The saturation field of the Hubbard model on the decorated honeycomb lattice

Spin-½ electrons move on an infinite two-dimensional lattice with sites A, B, C, D and E in each cell. Each cell's bonds, with the far end's cell offset in brackets, are A–C, B–C, B–D, B–E, D–A(1,0), E–A(0,1). Coordination numbers are 3 for A and B, and 2 for C, D and E.

  H = −Σ_bonds t T_ij + Σ_sites U d_i,

with T_ij = Σ_σ (c†_iσ c_jσ + h.c.), n_i = n_i↑ + n_i↓ and d_i = n_i↑ n_i↓. Here t = 1 and U = 3. There is n = 1 electron per site. A field adds −ω times the total Sᶻ. What is the least ω = ω_c at which the state with all spins up is a ground state?

Bounds are rounded outwards (lower ones down, upper ones up), and Lanczos's values of Δ up. Percentages come from the printed bounds.

A lower bound on ω_c. The polarized state cannot hop, and is an eigenstate of H with energy 0 per site. If one flipped spin changes H by Δ, a dilute gas of them wins for ω < −Δ. Apply 3 S⁻_A + 3 S⁻_B − 2 S⁻_C − 2 S⁻_D − 2 S⁻_E, summed over the cells R with phase exp(ik·R) at k = (0, 0). Lanczos's recursion from this state has the diagonal elements 0, 3, 3, 3, 3 and squared couplings 10, 6, 16/3, 20/3. Two vectors give Δ = 1.5 − √(2.25 + 10) ≤ −2.0000, and further ones −2.3588, −2.4412 and −2.4706.
A larger basis has every configuration, up to translation, that H reaches in a few steps from a flip within one site. With 143 of them, the lowest Δ is about −2.479 at k = (0, 0), −2.420 at (0, π/2), −2.312 at (0, π), −2.400 at (π/3, −π/3), −2.452 at (π/3, π/3), −2.211 at (2π/3, −2π/3) and −2.378 at (2π/3, 2π/3). At k = (0, 0) the proved bounds are:
steps | configurations | ω_c is at least
1 | 17 | 2.0000
2 | 35 | 2.3588
3 | 59 | 2.4434
4 | 95 | 2.4706
6 | 203 | 2.4837
9 | 425 | 2.4856
12 | 737 | 2.4857
The flip can also fall apart. A hole at k = (0, 0) changes H by at most −2.4494, and a distant down electron at k = (0, 0) by at most 0.5506, so ω_c ≥ 1.8988, which is no better.

An upper bound. Spread the terms of one cell of H − ωSᶻ − μ Σ n_i over equivalent places in a cluster operator h. The whole is then a positive sum of symmetric copies of h, so if all spins up is lowest in each, it is an exact ground state. The table has the least ω for which this was proved, with each type of term's total shared equally and with the shares optimized. The equivalent sites are A ~ B and C ~ D ~ E. Sites are named by position, so B10 is site B of cell (1,0).
row | sites | bonds | equal weights | optimized | excess over 2.4857 | seconds
(a) | A00 C00 | 1 | 3.624 | 3.624 | 46% | <0.1
(b) | B00 C00 D00 | 2 | 3.294 | 3.294 | 33% | <0.1
(c) | A00 B00 C00 | 2 | 3.178 | 3.178 | 28% | <0.1
(d) | B00 C00 D00 E00 | 3 | 3.082 | 3.082 | 24% | <0.1
(e) | A00 B00 C00 D00 E00 | 4 | 3.718 | 2.872 | 16% | 0.2
(f) | A00 B00 C00 D00 E00 A01 | 5 | 3.817 | 2.776 | 12% | 0.9
(g) | B01 C01 D01 E01 E10 A11 C11 | 6 | 3.150 | 2.767 | 11% | 3
(h) | A00 B00 C00 D00 E00 A01 A10 | 6 | 3.765 | 2.707 | 8.9% | 2

Row (a), with sites numbered from 1 as listed, has bonds 12. At ω = 3.63 and μ = 1.5, take
  h = −6 T_12 + 6 d_1 + 9 d_2 − 3 n_1 − 4.5 n_2 − 7.26 Sᶻ_1 − 10.89 Sᶻ_2.
All spins up has −16.575. With Sᶻ lower by ½, 1, 3/2, … the lowest levels exceed that by about 2.06, 0.02, 11.36, 18.15. So ω_c ≤ 3.63. The table's 3.624 has a separate certificate, not shown, with less rounded coefficients.

Row (b) has bonds 12 13. At ω = 3.3 and μ = 1.5, take
  h = −6(T_12 + T_13)/2 + 6 d_1 + 9(d_2 + d_3)/2 − 3 n_1 − 4.5(n_2 + n_3)/2 − 6.6 Sᶻ_1 − 9.9(Sᶻ_2 + Sᶻ_3)/2.
All spins up has −15.75. The levels exceed that by about 1.20, 0.01, 3.60, 4.75, 11.99, 16.50. So ω_c ≤ 3.3. The table's 3.294 has a separate certificate.

Row (e) has bonds 13 23 24 25. At ω = 2.88 and μ = 1.5, take
  h = −0.873 T_13 − 2.333 T_23 − 2.794(T_24 + T_25)/2 − 0.42 d_1 + 6.42 d_2 + 5.588 d_3 + 3.412(d_4 + d_5)/2 + 0.21 n_1 − 3.21 n_2 − 2.794 n_3 − 1.706(n_4 + n_5)/2 − 0.854 Sᶻ_1 − 4.906 Sᶻ_2 − 4.646 Sᶻ_3 − 3.994(Sᶻ_4 + Sᶻ_5)/2.
All spins up has −14.7. The levels exceed that by about 0.004, 0.008, 0.24, 0.71, 2.13, 2.58, 4.95, 6.16, 11.69, 14.40. So ω_c ≤ 2.88. The table's 2.872 has a separate certificate.

Row (f) has bonds 13 23 24 25 56. At ω = 2.78 and μ = 1.5, take
  h = −1.522(T_13 + T_56)/2 − 3.497(T_23 + T_25)/2 − 0.981 T_24 + 0.305(d_1 + d_6)/2 + 5.695 d_2 + 8.013(d_3 + d_5)/2 + 0.987 d_4 − 0.152(n_1 + n_6)/2 − 2.848 n_2 − 4.007(n_3 + n_5)/2 − 0.493 n_4 − 1.432(Sᶻ_1 + Sᶻ_6)/2 − 4.128 Sᶻ_2 − 7.008(Sᶻ_3 + Sᶻ_5)/2 − 1.332 Sᶻ_4.
All spins up has −14.45. The levels exceed that by about 0.15, 0.004, 0.22, 0.34, 0.82, 1.06, 2.41, 3.15, 5.77, 6.91, 11.57, 13.90. So ω_c ≤ 2.78. The table's 2.776 has a separate certificate.

Row (h) is best, and equal weights reach only 3.082. Result: 2.4857 ≤ ω_c ≤ 2.707. So no larger complex can lie more than 0.2213 per flip below the best of the trial states. The upper bound comes from row (h), by a separate certificate that is not shown.